Can H₅⁴⁺ as a piece of the face-centred cubic lattice hold together at any size?

Nuclei 1–5, each of charge 1, are fixed at (0,0,1), (0,1,0), (0,1,2), (1,1,1) and (2,2,1), in units of a/√2. An electron in ℝ³, at distances r₁, …, r₅ from them, has H = −½Δ − 1/r₁ − … − 1/r₅ in atomic units. Does its ground energy E(a), plus the nuclear repulsion, ever fall below hydrogen's −0.5? If the charges are multiplied by t, below which t* does some size fall under the scaled atom's −0.5t²?

Bounds are rounded outwards (lower ones down, upper ones up), with coefficients of −1/a² rounded up and sizes after "up to" rounded down. The gap comes from the printed bounds.

The point group Cs makes the sites within {2,3} equivalent. The repulsion is u/a with u = 6/1 + 1/1.41 + 2/1.73 + 1/2, which with exact distances is between 8.36 and 8.37. So H₅⁴⁺ can be bound only where B = a(−0.5 − E) exceeds u.

Large a. For any vector field F, ‖∇ψ + Fψ‖² ≥ 0 shows that E is above the least value of W = potential + ½div F − ½F². Take F radial, of size Z(1 − r²/(0.5a)²), within 0.5a of each nucleus Z, and zero elsewhere. There the other charges Z′, at distances xa, attract by at most Φ/a + Gr/a², with Φ = Σ Z′/x and G = Σ Z′/(x(x − 0.5)). So W ≥ −Z²/2 − Φ/a − Gr/a² + (Z²r²/2 − 2Zr)/(0.5a)². Minimizing over r leaves −Z²/2 − Φ/a − (2 + 0.25G/Z)²/(0.5a²). Outside, W is harmonic, and it jumps up on leaving a sphere, so it is no lower. With exact distances and Φ and G rounded up, E is above the least of these:
site 1: Φ = 3/1 + 1/2 ≈ 3.5 and G = 3/(1×0.5) + 1/(2×1.5) ≈ 6.34, giving −0.5 − 3.5/a − 25.8/a²;
site 2: Φ = 2/1 + 1/1.41 + 1/1.73 ≈ 3.29 and G = 2/(1×0.5) + 1/(1.41×0.914) + 1/(1.73×1.23) ≈ 5.25, giving −0.5 − 3.29/a − 22/a²;
site 4: Φ = 4/1 ≈ 4 and G = 4/(1×0.5) ≈ 8, giving −0.5 − 4/a − 32/a²;
site 5: Φ = 1/1 + 2/1.73 + 1/2 ≈ 2.66 and G = 1/(1×0.5) + 2/(1.73×1.23) + 1/(2×1.5) ≈ 3.28, giving −0.5 − 2.66/a − 16/a².

Small a. E rises with a (Lieb–Simon) from the united atom's −12.5, so B ≤ u up to a = 8.36/12 ≥ 0.69. Birman–Schwinger floors carry that on. They keep 6 shells of Sturmians a site, and overstate the attraction by giving all later shells the next one's strength, 1/7:
E(0.69) ≥ −5.37 covers a ≤ 8.36/4.87, so up to 1.7.
E(1.7) ≥ −2.95 covers a ≤ 8.36/2.45, so up to 3.4.
E(3.4) ≥ −1.78 covers a ≤ 8.36/1.28, so up to 6.5.
E(6.5) ≥ −1.27 covers a ≤ 8.36/0.77, so up to 10.
From 10 on, the large-a formula gives B ≤ 7.2 ≤ 8.36. So no size of this H₅⁴⁺ is bound. With 1, 2, 3 and 4 shells the steps only get to 2, 3.7, 5.5 and 7.3. It takes 4 steps with 6 shells (0.3 s) and 4 steps with 8 shells (1.5 s).

Charges times t, at size a/t, have t² times the energy and t³ times the repulsion, so t* = sup B/u. (Below it the cluster beats one atom and bare nuclei, though it may still break up in other ways.) The floors below use 10 shells, or where starred Neumann bracketing with a sphere around each nucleus. Between rows E rises, and a²E lies above its chord, being a minimum of functions linear in a. That gives a ceiling on B throughout the stretch from the row before. The last column, from Gaussians, is uncertified.
a | E ≥ | B ≤ | B ≤, throughout | B ≈
0.5 | −6.419 | 2.96 | 3.21 | 2.96
1 | −4.251 | 3.76 | 3.76 | 3.75
1.5 | −3.219 | 4.08 | 4.08 | 4.07
2 | −2.611 | 4.23 | 4.23 | 4.22
2.5 | −2.209 | 4.28 | 4.28 | 4.26
3 | −1.925 | 4.28 | 4.29 | 4.26
4 | −1.555 | 4.22 | 4.29 | 4.19
5 | −1.334 | 4.17 | 4.23 | 4.10
6 | −1.197 | 4.19 | 4.20 | 4.04
8 | −1.048 | 4.39 | 4.40 | 4.01
10 | −0.9773 | 4.78 | 4.78 | 4.00
12 | −0.9447 | 5.34 | 5.34 | 4.00
15 | −0.8937* | 5.91 | 5.91 | 4.00
20 | −0.7737* | 5.48 | 5.93 | 4.00
Beyond 20, the large-a formula gives B ≤ 5.6. At a = 2.5 a Sturmian trial function has E ≤ −2.199, so B reaches 4.24. The ceiling 5.93 comes from 15 ≤ a ≤ 20, where B is really about 4.00, so most of the slack there is in the floors. So 4.24/8.37 ≤ t* ≤ 5.93/8.36, or t* is in [0.506, 0.710], a gap of 40% of the lower end.